A particle in an undecomino

· A · · ·
B C D E F
G H I J K

A to K are unit squares. Bound the lowest eigenvalue λ of the continuum −∇² in the lettered region, with ψ = 0 on its walls. How is the kinetic energy shared between the directions?

Bounds, including the ranges in percent, are rounded outwards (lower ones down, upper ones up). Gaps and those ranges come from the printed bounds.

Enlarging the region lowers λ, so the enclosing 5×3 box gives λ ≥ π²(1/25 + 1/9) ≥ 1.491. Rounding it into a disc of the same area 11 also lowers it (Faber–Krahn), so λ ≥ 2.4048²π/11 ≥ 1.651. Along a wall-to-wall chord of length ℓ, the kinetic energy is at least π²/ℓ² per unit probability. Summed over the axis-parallel chords through a point, 1/ℓ² is 1/25 + 1/9 = 34/225 in C and H; 1/25 + 1/4 = 29/100 in B, D, E, F, G, I, J and K; 1/9 + 1 = 10/9 in A. So λ ≥ 34π²/225 ≥ 1.491.

The inscribed 5×2 rectangle BCDEFGHIJK gives λ ≤ 29π²/100 ≤ 2.863. A better trial state mixes the normalized ground states of two rectangles, each extended by zero: u₁ on BCDEFGHIJK (5×2, level 2.863) and u₂ on ACH (1×3, level 10.97). Where they overlap, (∫uᵢuⱼ, ∫∇uᵢ·∇uⱼ) is (0.369, 0.552) for u₁u₂. These are rounded to the safe side, and ψ = 50u₁ + 3u₂ has ∫ψ² ≥ 2619.7 and ∫|∇ψ|² ≤ 7421.83, so λ ≤ 2.834.

Hersch's method gives each shared edge its own number p, and adds p∫ψ² over that edge to the energy on one side and −p∫ψ² on the other, which changes nothing in total. Each square then separates into intervals with these Robin coefficients at their ends (∞ at walls), and λ is at least the lowest square's level. The table gives each interval's two coefficients and its ground state, with rounded constants and coordinates measured within the square, and adds up the exact levels, each rounded down.

square | x ends: ground state | y ends: ground state | level ≥
A | (∞, ∞): sin(πx) | (−2.71, ∞): sinh(2.68(1−y)) | 9.869 − 7.209 = 2.660
B | (∞, −1.09): sinh(0.524x) | (0.25, ∞): sin(1.72(1−y)) | −0.275 + 2.942 = 2.667
C | (1.09, 0.25): cos(1.04x − 0.81) | (0.15, 2.71): sin(1.26(1−y) + 0.43) | 1.087 + 1.576 = 2.663
D | (−0.25, 0.34): sin(0.0697(1−x) + 0.20) | (0.1, ∞): sin(1.63(1−y)) | 0.004 + 2.663 = 2.667
E | (−0.34, 0.93): sin(0.478(1−x) + 0.47) | (−0.01, ∞): sin(1.56(1−y)) | 0.228 + 2.447 = 2.675
F | (−0.93, ∞): sin(0.455(1−x)) | (0, ∞): cos(πy/2) | 0.207 + 2.467 = 2.674
G | (∞, −0.74): sin(0.861x) | (∞, −0.25): sin(1.39y) | 0.740 + 1.941 = 2.681
H | (0.74, −0.07): cos(0.709x − 0.81) | (∞, −0.15): sin(1.47y) | 0.502 + 2.158 = 2.660
I | (0.07, 0.37): cos(0.636x − 0.11) | (∞, −0.1): sin(1.50y) | 0.404 + 2.263 = 2.667
J | (−0.37, 0.93): sin(0.426(1−x) + 0.43) | (∞, 0.01): sin(1.58y) | 0.181 + 2.487 = 2.668
K | (−0.93, ∞): sin(0.455(1−x)) | (∞, 0): sin(πy/2) | 0.207 + 2.467 = 2.674

Hence λ ≥ 2.660, set by A and H. Subdividing tightens this. Each row below uses the optimal p on its grid for the lower bound, and Rayleigh–Ritz with piecewise biquadratic functions for the upper one. Graded parts grow as 1:3:5:… from both ends.

parts per side | numbers p | functions | lower | upper | gap/upper | time
1 | 14 | 29 | 2.667 | 2.767 | 3.6% | 5 ms
2 equal | 72 | 145 | 2.687 | 2.744 | 2.1% | 10 ms
4 equal | 320 | 641 | 2.711 | 2.739 | 1.0% | 40 ms
8 equal | 1344 | 2689 | 2.724 | 2.737 | 0.47% | 0.1 s
8 graded | 1344 | 2689 | 2.7297 | 2.7354 | 0.21% | 0.1 s
16 graded | 5504 | 11009 | 2.7335 | 2.7351 | 0.058% | 0.5 s

The certificate's 2.660 closes 93% of the gap between Faber–Krahn's 1.651 and the upper bound 2.7351.

Let T be the ground state's kinetic energy along the x axis. Multiplying that term by t is the same as dividing lengths along the axis by √t, and the new level is at most 2.7351 + (t − 1)T.

t | lower | upper | hence
0.25 | 2.1082 | 2.1138 | T ≤ 0.836
0.64 | 2.5335 | 2.5372 | T ≤ 0.560
0.81 | 2.6345 | 2.6376 | T ≤ 0.530
1.21 | 2.8318 | 2.8343 | T ≥ 0.460
1.44 | 2.9350 | 2.9373 | T ≥ 0.454
4 | 3.9905 | 3.9922 | T ≥ 0.418

With 2.7335 ≤ λ ≤ 2.7351, T is 16% to 20% of λ along x (the best trial state has 17.9%).